Classical Heisenberg spins on the square lattice, with J₁, J₃, J₄ and J₅

The infinite square lattice consists of the integer points (x, y), with metric R² = x² + y². Each site has a classical unit vector S in three dimensions, and H = Σ J Sᵢ·Sⱼ, counting each pair once, with couplings labelled by symmetry class.

class | R² | example | pairs per site
1 | 1 | (0,0) to (1,0) | 2
3 | 4 | (0,0) to (2,0) | 2
4 | 5 | (0,0) to (2,1) | 4
5 | 8 | (0,0) to (2,2) | 2

Bound the ground-state energy per site, E₀, for (J₁, J₃, J₄, J₅) = (−6, 1, 1, −1), (4, 3, 1, 1), (2, 2, 1, −2) and (5, −4, −5, −3).

Decimal bounds are rounded outwards (lower ones down, upper ones up). The field that saturates the spins is rounded up, and gaps come from the printed bounds.

The Luttinger–Tisza method relaxes |S| = 1 on every site to ⟨|S|²⟩ = 1 on average. The energy is then a quadratic form in Fourier modes, so E₀ ≥ min λ(k), where λ is Λ = ½ Σ J e^(ik·r), summed over the separations r. Here k·r = ux + vy.
Λ = J₁(cos u + cos v) + J₃(cos 2u + cos 2v) + 2J₄(cos 2u cos v + cos u cos 2v) + 2J₅ cos 2u cos 2v

Symmetric points of the zone give:
k₁ = (0°, 0°): 2J₁ + 2J₃ + 4J₄ + 2J₅
k₂ = (180°, 0°): 2J₃ + 2J₅
k₃ = (180°, 180°): 2J₃ + 2J₅ − 2J₁ − 4J₄

For (−6, 1, 1, −1), in terms of each class's mean C = ⟨Sᵢ·Sⱼ⟩, the energy per site is E = −12C₁ + 2C₃ + 4C₄ − 2C₅ ≥ −20. A squared sum of the spins a, b, c, … of a cluster is never negative, and averaging it over the cluster's symmetry images constrains these means. Brackets give the classes of its pairs. Elaborate squares can do better than simple ones, but are listed only where they match the best bound from λ.
On the straight row a (0,0), b (1,0), c (2,0) [ab, bc in class 1; ac in 3], ⟨|a − 2b + c|²⟩ = 6 − 8C₁ + 2C₃, so L₁ = 3 − 4C₁ + C₃ ≥ 0.
On the sites of L₁, L₂ = ⟨|a − b + c|²⟩ = 3 − 4C₁ + 2C₃ ≥ 0.
On the 6-site cluster a (0,0), b (2,0), c (0,1), d (2,1), e (0,2), f (2,2) [ac, bd, ce, df in 1; ab, ae, bf, cd, ef in 3; ad, bc, cf, de in 4; af, be in 5], ⟨|b + c + f − a − d − e|²⟩ = 6 − 8C₁ − 2C₃ + 8C₄ − 4C₅, so L₃ = 3 − 4C₁ − C₃ + 4C₄ − 2C₅ ≥ 0. So E + 9 = L₁ + L₂ + L₃ ≥ 0.
In floating point, λ = −8, 0, 8 at the symmetric points. A numerical search suggests the line k = (q, q). Along it, with t = cos q, λ = −8t⁴ + 8t³ + 12t² − 16t − 4, which is least at t = 0.5931. The least found is −8.5892, at k = (53.6°, 53.6°). A grid of N steps along each reciprocal period misses at most B(2π/N)²/8, where B sums bounds on Λ's second derivatives in those phases. With B = 56, the grids N = 8, 64, 8192 (refined only where needed, in interval arithmetic) have the least λ = −8.4853, −8.575533, −8.5892, and so prove E₀ ≥ −12.9, −8.644, −8.5893.
Coplanar spins at azimuth k·r on the site at r, with k = (53.6°, 53.6°), all at polar angle 90° (as whenever none is given), have C = (0.59342, −0.29571, −0.17548, 0.08744) and E ≤ −8.5892. So −8.5893 ≤ E₀ ≤ −8.5892. Relative to the size of the upper bound, the gaps were 133% (bonds), 4.8% (squares) and 0.0012% (Luttinger–Tisza, all from the grid and rounding). The lower bound used only ⟨|S|²⟩ = 1, so it holds for every mode. The uniform mode has eigenvalue −8, so at magnetization M, E ≥ −8.5893 + 0.5893M², and a field h ≥ 1.18, which adds −hM, saturates the spins.

For (4, 3, 1, 1), E = 8C₁ + 6C₃ + 4C₄ + 2C₅ ≥ −20.
On the sites of L₁, ⟨|a + 2b + c|²⟩ = 6 + 8C₁ + 2C₃, so L₄ = 3 + 4C₁ + C₃ ≥ 0.
On the sites of L₃, ⟨|a + b + c + d + e + f|²⟩ = 6 + 8C₁ + 10C₃ + 8C₄ + 4C₅, so L₅ = 3 + 4C₁ + 5C₃ + 4C₄ + 2C₅ ≥ 0. So E + 6 = L₄ + L₅ ≥ 0.
Here λ = 20, 8, −4 at the symmetric points. A numerical search suggests the line k = (q, q). Along it, with t = cos q, λ = 8t⁴ + 8t³ + 4t² + 4t − 4, which is least at t = −0.6586. The least found is −5.6796, at k = (131.2°, 131.2°). With B = 68, the grids N = 8, 64, 8192 have the least λ = −5.6569, −5.6754, −5.6796, and so prove E₀ ≥ −11.0, −5.758, −5.6797.
Coplanar spins with k = (131.2°, 131.2°) have C = (−0.65869, −0.13226, 0.08712, 0.01749) and E ≤ −5.6796. So −5.6797 ≤ E₀ ≤ −5.6796. The gaps were 252% (bonds), 5.6% (squares) and 0.0018% (Luttinger–Tisza, all from the grid and rounding).

For (2, 2, 1, −2), E = 4C₁ + 4C₃ + 4C₄ − 4C₅ ≥ −16.
On a (−1,0), b (0,0), c (1,0), d (0,2) [ab, bc in 1; ac, bd in 3; ad, cd in 4], ⟨|a + b + c + d|²⟩ = 4 + 4C₁ + 4C₃ + 4C₄, so L₆ = 1 + C₁ + C₃ + C₄ ≥ 0. So E + 8 = 4L₆ + 4(1 − C₅) ≥ 0.
Here λ = 8, 0, −8 at the symmetric points. The least found is −8, at k₃.
Coplanar spins with k = (90°, 90°) have C = (0, −1, 0, 1) and E = −8. So E₀ = −8. The gaps were 100% (bonds) and 0 (squares).

For (5, −4, −5, −3), E = 10C₁ − 8C₃ − 20C₄ − 6C₅ ≥ −44.
On (0,0), (1,0), (2,2) [ab in 1; bc in 4; ac in 5], ⟨|a + b − 2c|²⟩ = 6 + 2C₁ − 4C₄ − 4C₅, so L₇ = 3 + C₁ − 2C₄ − 2C₅ ≥ 0.
On the rectangle a (0,0), b (2,0), c (0,1), d (2,1) [ac, bd in 1; ab, cd in 3; ad, bc in 4], ⟨|a − b + c − d|²⟩ = 4 + 4C₁ − 4C₃ − 4C₄, so L₈ = 1 + C₁ − C₃ − C₄ ≥ 0. So E + 24 = 2L₇ + 8L₈ + 8(1 − C₄) + 2(1 − C₅) ≥ 0.
Here λ = −24, −14, −4 at the symmetric points. The least found is −24, at k₁.
Collinear spins with k = (0°, 0°) have C = (1, 1, 1, 1) and E = −24. So E₀ = −24. The gaps were 83% (bonds) and 0 (squares).